Relaxation rate of a birth–death process with mate-limited reproduction

A count n = 0, 1, 2, … rises by one at rate b(n) = 12 + 3n²/(n + 2) (inflow + mate-limited reproduction) and falls by one at rate d(n) = 0.25n(n + 6) (recombination with an excess partner). Bound the generator's gap Δ, with no cut-off on n.

Bounds are rounded outwards (lower ones down, upper ones up), and the constant B in Hardy's inequality is rounded up. Percentages come from the printed bounds.

For any observable f, the differences f(n+1) − f(n) decay under a tridiagonal matrix whose row n is −d(n), a(n) = b(n) + d(n+1), −b(n+1). Constants drop out, so its lowest level is Δ. A positive trial vector with successive ratios v(n) gives Chen's Barta-type bound Δ ≥ inf κ(n), κ = a(n) − d(n)/v(n−1) − b(n+1)v(n).
With v = 1, κ = (2n³ + 5n² − 13n + 18)/[4(n + 2)(n + 3)], and runs 0.75, 0.25, 0.35, 0.65, 29/28, 41/28, …. Its least value is at n = 1, so Δ ≥ 1/4.

From π(n+1)/π(n) = b(n)/d(n+1), the equilibrium π runs 0.00069, 0.0047, 0.015, 0.034, 0.059, 0.086, 0.109, 0.122, 0.123, 0.114, 0.097, 0.077, 0.057, 0.039, 0.026, 0.016, 0.0094, 0.0052, 0.0028, …, with median 8. Hardy's inequality gives Δ ≥ 1/(4B), where B is the largest product of a tail's probability and the resistance Σ1/(πb) between it and the median. From the unrounded π, the largest on each side are 0.2001 × 1.162 for n ≤ 5 and 0.2351 × 0.7957 for n ≥ 11. So Δ ≥ 1/(4 × 0.233) ≥ 1.07.

To force κ ≥ x, take p(n) = b(n+1)v(n) from the pivots p(n) = a(n) − x − b(n)d(n)/p(n−1):
n | b | d | a | p at x = 2.75, rounded down | at 2.76, up
0 | 12 | 0 | 13.75 | 11 | 10.99
1 | 13 | 1.75 | 17 | 12.181 | 12.17
2 | 15 | 4 | 21.75 | 14.074 | 14.06
3 | 17.4 | 6.75 | 27.4 | 16.304 | 16.287
4 | 20 | 10 | 33.75 | 18.733 | 18.711
5 | 159/7 | 13.75 | 285/7 | 21.292 | 21.263
6 | 25.5 | 18 | 48.25 | 23.942 | 23.904
7 | 85/3 | 22.75 | 169/3 | 26.66 | 26.608
8 | 31.2 | 28 | 64.95 | 29.431 | 29.358
9 | 375/11 | 33.75 | 815/11 | 32.247 | 32.14
10 | 37 | 40 | 83.75 | 35.104 | 34.942
11 | 519/13 | 46.75 | 1221/13 | 38.005 | 37.749
12 | 300/7 | 54 | 2929/28 | 40.962 | 40.54
13 | 45.8 | 61.75 | 115.8 | 44.006 | 43.279
14 | 48.75 | 70 | 127.5 | 47.203 | 45.892
15 | 879/17 | 78.75 | 2375/17 | 50.693 | 48.22
16 | 164/3 | 88 | 1829/12 | 54.768 | 49.892
17 | 1095/19 | 97.75 | 3147/19 | 60.02 | 49.958
18 | 60.6 | 108 | 179.35 | 67.556 | 45.584
19 | 445/7 | 118.75 | 1355/7 | – | 25.203
20 | 732/11 | 130 | 9165/44 | – | −137.71
As p(18) ≥ b(19), continue with v = 1. Then κ(19 + j) − 2.75 ≥ (j³ + 54j² + 935j + 5106)/[2(j + 21)(j + 22)] ≥ 0, so Δ ≥ 2.75. The pivot −137.71 shows that a finite block has a level at or below 2.76, so Δ ≤ 2.76.

The same two tests, with x optimized:
pivots kept | tail v | Δ ≥ | Δ ≤ | width over the best upper bound | seconds
4 | 1 | 0.544 | 6.99 | 234% | 0.1
8 | 1 | 1.71 | 4.26 | 93% | 0.1
12 | 1 | 2.51 | 3.19 | 25% | 0.1
15 | 1 | 2.711 | 2.88 | 6.1% | 0.1
19 | 1 | 2.7527 | 2.768 | 0.56% | 0.1
23 | 1 | 2.75513 | 2.75577 | 0.023% | 0.1
27 | 1 | 2.75521 | 2.75523 | <0.001% | 0.1

So 2.75521 ≤ Δ ≤ 2.75523, a width of under 0.001% of the upper bound. Hardy reaches 39% of that bound, and v = 1 reaches 9.1%. The test function n has ⟨b⟩/Var n ≈ 32.1/10.4, about 1.12 times that bound (uncertified).